Two strictly correlated electrons in a dot of 15 squares

In the continuous plane, the density ρ is constant on unit squares, listed with their lowest corners: A (0,0) 0.1, B (1,0) 0.1, C (0,1) 0.2, D (1,1) 0.15, E (0,2) 0.3, F (1,2) 0.2, G (2,2) 0.1, H (0,3) 0.2, J (1,3) 0.15, K (2,3) 0.1, L (0,4) 0.1, M (1,4) 0.1, P (2,4) 0.1, Q (1,5) 0.05, R (2,5) 0.05. Pairs at distance d repel with w = 1/d. V is the least mean repulsion of any plan, a joint distribution of the 2 positions with density ρ.

Bounds on V are rounded outwards (lower ones down, upper ones up). Gaps come from the printed numbers.

With ∫rρ = (2.45, 5.6) and ∫r²ρ ≈ 23.63, the mean d² of a pair is at most about 2(23.63 − 37.36/2) = 9.90, which would need a fixed centre of mass. As w is falling and convex in d², V ≥ 0.317.

A plan on cell centres becomes a continuous one, with the same distances, when all particles slide together across their cells. This one gives V ≤ 0.392:
probability | cells | d² | repulsion, rounded
0.05 | AF | 5 | 0.447
0.05 | AJ | 10 | 0.316
0.1 | BH | 10 | 0.316
0.1 | CJ | 5 | 0.447
0.1 | CM | 10 | 0.316
0.1 | DH | 5 | 0.447
0.05 | DL | 10 | 0.316
0.1 | EG | 4 | 0.500
0.1 | EK | 5 | 0.447
0.1 | EP | 8 | 0.354
0.05 | FL | 5 | 0.447
0.05 | FQ | 9 | 0.333
0.05 | FR | 10 | 0.316

For a lower bound, take any plan and round each coordinate up or down at random, independently and without bias, to a mesh of spacing h. That adds a variance of h²/6 on average, so if w″ ≤ κ the repulsion rises by at most κh²/6 for each pair and axis, or κh²/3 in all. Lowering 1/d to (3c² − d²)/(2c³) for d < c makes κ = 2/c³. Whatever the plan, each cell's weight goes equally to its corners, giving node occupations m. So for any potential u on the nodes, the rounded plan costs at least the mesh bound, Σmu + min(repulsion − Σu), minimized over all their configurations. For h = 1 and c = 2.7, with an optimal u rounded:
y = 0, x = 0, 1, 2: m = 0.025, 0.05, 0.025; u = 0.052, 0.069, 0.052
y = 1, x = 0, 1, 2: m = 0.075, 0.1375, 0.0625; u = 0.128, 0.167, 0.15
y = 2, x = 0, 1, 2, 3: m = 0.125, 0.2125, 0.1125, 0.025; u = 0.203, 0.25, 0.227, 0.114
y = 3, x = 0, 1, 2, 3: m = 0.125, 0.2125, 0.1375, 0.05; u = 0.228, 0.291, 0.252, 0.132
y = 4, x = 0, 1, 2, 3: m = 0.075, 0.1375, 0.1125, 0.05; u = 0.153, 0.193, 0.176, 0.101
y = 5, x = 0, 1, 2, 3: m = 0.025, 0.0625, 0.075, 0.0375; u = 0.077, 0.11, 0.093, 0.054
y = 6, x = 1, 2, 3: m = 0.0125, 0.025, 0.0125; u = 0.026, 0.019, 0
Rounded down, Σmu is 0.3679 and the minimum is −0.027, with particles at (1, 1) and (1, 5).

Finer meshes, with upper bounds from sliding plans across cells of side h (the best of which stands for V in gap/V), give
h | nodes | c | mesh bound | κh²/3, rounded up | V ≥ | V ≤ | gap/V | time
1 | 25 | 2.7 | 0.340 | 0.034 | 0.306 | 0.392 | 24% | 0.01 s
1/2 | 79 | 2.6 | 0.3530 | 0.0095 | 0.3435 | 0.3700 | 7.3% | 0.02 s
1/3 | 163 | 2.5 | 0.3571 | 0.0048 | 0.3523 | 0.3655 | 3.6% | 0.05 s
1/4 | 277 | 2.5 | 0.3577 | 0.0027 | 0.3550 | 0.3642 | 2.5% | 0.1 s
1/6 | 595 | 2.4 | 0.3600 | 0.0014 | 0.3586 | 0.3633 | 1.3% | 0.5 s
1/8 | 1033 | 2.4 | 0.3602 | 0.0008 | 0.3594 | 0.3630 | 0.99% | 2 s

Averages over the finest plan (uncertified):
one electron in | its partner's position | distance
A, around (0.5, 0.5) | (1.4, 3.1) | 2.8
B, around (1.5, 0.5) | (0.8, 3.2) | 2.8
C, around (0.5, 1.5) | (1.8, 3.8) | 2.7
D, around (1.5, 1.5) | (0.7, 4.0) | 2.7
E, around (0.5, 2.5) | (2.5, 3.7) | 2.8
F, around (1.5, 2.5) | (0.7, 3.5) | 2.8
G, around (2.5, 2.5) | (0.2, 2.9) | 2.4
H, around (0.5, 3.5) | (1.8, 1.4) | 2.6
J, around (1.5, 3.5) | (0.6, 1.0) | 2.7
K, around (2.5, 3.5) | (0.2, 2.2) | 2.7
L, around (0.5, 4.5) | (1.5, 2.0) | 2.7
M, around (1.5, 4.5) | (0.9, 1.7) | 2.9
P, around (2.5, 4.5) | (0.6, 2.3) | 2.9
Q, around (1.5, 5.5) | (1.2, 2.4) | 3.1
R, around (2.5, 5.5) | (0.9, 2.6) | 3.3